Ground-state phase diagram of the hard-core lattice gas on the hcp lattice

The infinite hcp lattice consists of the integer points (x, y, z) with x − y ≡ 0 mod 3 for even z and x − y ≡ 1 mod 3 for odd z, with metric R² = x² + xy + y² + 2z². Each site has an occupation n = 0 or 1, and H = Σ V nᵢnⱼ − Σ μ nᵢ, counting each pair once, with couplings labelled by symmetry class. No two particles may form a pair of class 1.

class | R² | example | pairs per site
1 | 3 | (0,0,0) to (1,1,0), Δz = 0 | 3
1′ | 3 | (0,0,0) to (1,0,1), Δz = ±1 | 3
2 | 6 | (0,0,0) to (0,2,1) | 3
3 | 8 | (0,0,0) to (0,0,2) | 1

Bound the ground-state energy per site, E₀, for all real V₁′, V₂, V₃ and μ.

With spatial averages θ = ⟨n⟩ and P = ⟨nᵢnⱼ⟩, the energy per site is E = −μθ + 3V₁′P₁′ + 3V₂P₂ + V₃P₃. An inequality that holds in every state of a small cluster can be averaged over all the cluster's symmetry images. That makes it a linear constraint on these moments in any configuration, periodic or not. Below, a, b, c, … are the values on a cluster's sites, in order, and brackets give the classes of their pairs.

On the pair a (0,0,0), b (0,0,2) [in class 3], L₁ = ⟨b(1−a)⟩ = θ − P₃ ≥ 0.
On the triangle a (0,0,0), b (0,2,1), c (0,0,2) [ab, bc in class 2; ac in 3], the integer N = a−b+c has ⟨N⟩ = θ and ⟨N²⟩ = 3θ − 4P₂ + 2P₃, so N(N−1) ≥ 0 gives L₂ = θ − 2P₂ + P₃ ≥ 0.
On the regular tetrahedron a (2,−1,0), b (0,0,0), c (1,1,0), d (1,0,1) [ab, ac, bc excluded; ad, bd, cd in 1′], N = a+b+c−d has ⟨N⟩ = 2θ and ⟨N²⟩ = 4θ − 6P₁′, so N(N−1) ≥ 0 gives L₃ = θ − 3P₁′ ≥ 0.
On the tetrahedron a (0,0,0), b (1,1,0), c (−1,2,0), d (1,0,1) [ab, ac, bc excluded; ad, bd in 1′; cd in 2], N = a+b+c−d has ⟨N⟩ = 2θ and ⟨N²⟩ = 4θ − 4P₁′ − 2P₂, so N(N−1) ≥ 0 gives L₄ = θ − 2P₁′ − P₂ ≥ 0.
On the sites of L₃, N = a+b+c+d has ⟨N⟩ = 4θ and ⟨N²⟩ = 4θ + 6P₁′, so (N−1)(N−2) ≥ 0 gives L₅ = 1 − 4θ + 3P₁′ ≥ 0.
On the triangular bipyramid a (1,0,−1), b (2,−1,0), c (0,0,0), d (1,1,0), e (1,0,1) [bc, bd, cd excluded; ab, ac, ad, be, ce, de in 1′; ae in 3], N = a+b+c+d+e has ⟨N⟩ = 5θ and ⟨N²⟩ = 5θ + 12P₁′ + 2P₃, so (N−1)(N−2) ≥ 0 gives L₆ = 1 − 5θ + 6P₁′ + P₃ ≥ 0.
On the regular octahedron a (0,0,0), b (1,1,0), c (−1,2,0), d (1,0,1), e (−1,1,1), f (0,2,1) [ab, ac, bc, de, df, ef excluded; ad, ae, bd, bf, ce, cf in 1′; af, be, cd in 2], N = a+b+c+d+e+f has ⟨N⟩ = 6θ and ⟨N²⟩ = 6θ + 12P₁′ + 6P₂, so (N−1)(N−2) ≥ 0 gives L₇ = 1 − 6θ + 6P₁′ + 3P₂ ≥ 0.
On a (1,0,−1), b (2,1,−1), c (0,2,−1), d (0,0,0), e (1,1,0), f (−1,2,0), g (2,2,0), k (0,3,0), l (1,0,1), m (2,1,1), o (0,2,1), add these lines, whose means follow the arrows:
  3(f + k) + 2(c + o) + a + b + d + g + l + m → 16θ
  −(ae + be + el + em) − 2(ad + bg + ce + cf + ck + dl + eo + fo + gm + ko) → −24P₁′
  −2(cd + cg + do + go) − 4(af + bk + fl + km) → −24P₂
  3(al + bm) + 2co → 8P₃
  ag + bd + dm + gl − (ak + bf + fm + kl) → 0, in a further class 4, with R² = 9
Over 144 allowed states the least sum is 0, so L₈ = 2θ − 3P₁′ − 3P₂ + P₃ ≥ 0.
On a (1,0,−1), b (−1,1,−1), c (0,2,−1), d (2,−1,0), e (0,0,0), f (−2,1,0), g (1,1,0), k (−1,2,0), l (0,3,0), m (1,0,1), o (−1,1,1), p (0,2,1), r (2,−1,2), s (0,0,2), t (−2,1,2), u (1,1,2), v (−1,2,2), w (0,3,2), β (1,0,3), γ (−1,1,3), ζ (0,2,3), add:
  −3(a + b + c + β + γ + ζ) − 4(d + f + l + m + o + p + r + t + w) − 5(e + g + k + s + u + v) → −84θ
  4(dm + em + eo + fo + gm + gp + ko + kp + lp + mr + ms + mu + os + ot + ov + pu + pv + pw) + 3(ad + ae + ag + be + bf + bk + cg + ck + cl + rβ + sβ + sγ + tγ + uβ + uζ + vγ + vζ + wζ) → 126P₁′
  −3(ep + go + km + mv + ou + ps) → −18P₂
  4(dr + ft + lw) + 3(am + bo + cp + mβ + oγ + pζ) + 2(es + gu + kv) → 36P₃
  ds + du + er + et + fs + fv + gr + gw + kt + kw + lu + lv − 2(eu + ev + gs + gv + ks + ku) → 0, in a further class 5, with R² = 11
Over 12,544 allowed states the least sum is −18, so L₉ = 3 − 14θ + 21P₁′ − 3P₂ + 6P₃ ≥ 0.
On a (1,0,−1), b (1,−2,0), c (2,−1,0), d (0,0,0), e (3,0,0), f (1,1,0), g (−1,2,0), k (2,−2,1), l (0,−1,1), m (3,−1,1), o (1,0,1), p (−1,1,1), r (2,1,1), s (0,2,1), t (1,−2,2), u (2,−1,2), v (0,0,2), w (3,0,2), β (1,1,2), γ (−1,2,2), ζ (1,0,3), add:
  2(a + ζ) + b + e + g + k + l + m + p + r + s + t + w + γ − 4(c + d + f + o + u + v + β) → −12θ
  6(co + do + fo + ou + ov + oβ) + ac + ad + af + bk + bl + em + er + gp + gs + kt + lt + mw + pγ + rw + sγ + uζ + vζ + βζ → 54P₁′
  −(ab + ae + ag + bo + cl + cr + dk + ds + eo + fm + fp + go + kv + lu + mβ + ot + ow + oγ + pβ + ru + sv + tζ + wζ + γζ) → −24P₂
  6(cu + dv + fβ) + ao + oζ → 20P₃
  4(cv + cβ + du + dβ + fu + fv) − (ak + al + am + ap + ar + as + bu + bv + ct + cw + dt + dγ + eu + eβ + fw + fγ + gv + gβ + kζ + lζ + mζ + pζ + rζ + sζ) → 0, in class 5
Over 14,896 allowed states the least sum is −4, so L₁₀ = 2 − 6θ + 27P₁′ − 12P₂ + 10P₃ ≥ 0.
On a cluster of 22 sites, optimized weights (not listed), checked on all 10,108 allowed states, give L₁₁ = 21 − 53θ + 144P₁′ − 110P₂ + 79P₃ ≥ 0.

These, with the obvious P₁′ ≥ 0, P₂ ≥ 0 and P₃ ≥ 0, enclose a polytope with 15 vertices. As E is linear, its least value at a vertex bounds E₀ from below.

vertex | k with Lₖ = 0 | θ | P₁′ | P₂ | P₃ | E
I | 1, 2, 3, 4, 8 | 0 | 0 | 0 | 0 | 0
II | 1, 3, 4, 5, 7 | 1/3 | 1/9 | 1/9 | 1/3 | (V₁′ + V₂ + V₃ − μ)/3
III | 3, 4, 5, 6, 7, 8 | 1/3 | 1/9 | 1/9 | 0 | (V₁′ + V₂ − μ)/3
IV | 1, 7 | 1/6 | 0 | 0 | 1/6 | (V₃ − μ)/6
V | 7 | 1/6 | 0 | 0 | 0 | −μ/6
VI | 1, 3, 7 | 1/4 | 1/12 | 0 | 1/4 | (V₁′ + V₃ − μ)/4
VII | 3, 7 | 1/4 | 1/12 | 0 | 0 | (V₁′ − μ)/4
VIII | 2, 6, 8, 9, 11 | 1/4 | 1/24 | 1/8 | 0 | (V₁′ + 3V₂ − 2μ)/8
IX | 1, 2, 4, 5, 6, 8, 10, 11 | 1/4 | 0 | 1/4 | 1/4 | (3V₂ + V₃ − μ)/4
X | 1, 5, 6, 7 | 1/4 | 0 | 1/6 | 1/4 | (2V₂ + V₃ − μ)/4
XI | 6, 7, 9, 10 | 1/5 | 0 | 1/15 | 0 | (V₂ − μ)/5
XII | 2, 10 | 1/6 | 0 | 1/12 | 0 | (3V₂ − 2μ)/12
XIII | 6, 9, 10, 11 | 262/1103 | 92/3309 | 141/1103 | 23/1103 | (92V₁′ + 423V₂ + 23V₃ − 262μ)/1103
XIV | 2, 9, 10, 11 | 63/268 | 2/67 | 8/67 | 1/268 | (24V₁′ + 96V₂ + V₃ − 63μ)/268
XV | 2, 9, 10 | 26/111 | 10/333 | 13/111 | 0 | (10V₁′ + 39V₂ − 26μ)/111

Periodic structures realize these:
I: the empty lattice.
II: particles only where y ≡ 0 mod 3 (6-site cell, space group Cmcm).
III: particles only where y + z ≡ 0 mod 3 (6-site cell, space group C2/c).
IV: particles only where 2x + 3z ≡ 1 mod 6 (6-site cell, space group P-62m).
V: particles only where 2x − z ≡ 1 mod 6 (6-site cell, space group R32).
VI: particles only at (0,0,0), (1,3,1), with periods (0,0,2), (2,2,0), (−2,4,0) (8-site cell, space group Cmcm).
VII: particles only at (0,0,0), (1,0,3), with periods (1,1,2), (1,1,−2), (−2,4,0) (8-site cell, space group C2/c).
VIII: particles only at (0,0,0), (0,2,3), with periods (1,1,2), (1,1,−2), (−2,4,0) (8-site cell, space group C2/m).
IX: particles only at (0,0,0), (0,2,1), with periods (0,0,2), (2,2,0), (−2,4,0) (8-site cell, D0₁₉ order).
X: particles only where y + 2z ≡ 0 mod 4 (8-site cell, space group Pmmn).
XI: particles only where 2x − z ≡ 0 mod 5 (10-site cell, space group C2/c).
XII: particles only where 5x + y − 3z ≡ 0, 5 mod 18 (12-site cell, space group P-1).

No structure was found for XIII, XIV or XV, so the bounds do not meet everywhere. At μ = 0, V₁′ = 1, V₂ = −1, V₃ = 2, for example, XV and IX give −29/111 ≤ E₀ ≤ −1/4, a gap of 1.1% of the range of the realized vertices' energies, −1/4 to 3/4. A realized vertex is a ground state wherever no adjacent vertex (in brackets) is lower, for example:
X: 4V₁′ + V₃ ≥ 2V₂ + μ (II), 4V₁′ ≥ 2V₂ + 3V₃ + μ (III), μ ≥ 6V₂ + V₃ (IV), V₂ ≥ 0 (IX), μ ≥ 6V₂ + 5V₃ (XI).
XI: 5V₁′ + 2V₂ ≥ 2μ (III), μ ≥ 6V₂ (V), 5V₁′ + 7V₂ ≥ 2μ (VIII), 11V₂ + 5V₃ ≥ μ (IX), 6V₂ + 5V₃ ≥ μ (X), 3V₂ + 2μ ≥ 0 (XII), 20V₁′ + 44V₂ + 5V₃ ≥ 9μ (XIII), 50V₁′ + 84V₂ ≥ 19μ (XV).
XII: 2μ ≥ 3V₂ (I), 6V₂ + 3V₃ ≥ μ (IX), 3V₂ + 2μ ≤ 0 (XI), 8V₁′ + 9V₂ ≥ 6μ (XV).

The last table starts from the box in which each moment has its own range, and admits the Lₖ by cluster size. It counts the region's vertices and those that a structure realizes. The searches whose results were kept took 2 s.

inequalities | vertices | realized | relative volume
none | 16 | 1 | 5290
up to 2 sites | 12 | 1 | 2650
up to 3 sites | 10 | 1 | 1320
up to 4 sites | 10 | 4 | 1.77
up to 5 sites | 10 | 4 | 1.57
up to 6 sites | 12 | 10 | 1.02
up to 11 sites | 12 | 11 | 1.002
up to 21 sites | 14 | 12 | 1.000001
up to 22 sites | 15 | 12 | 1.000000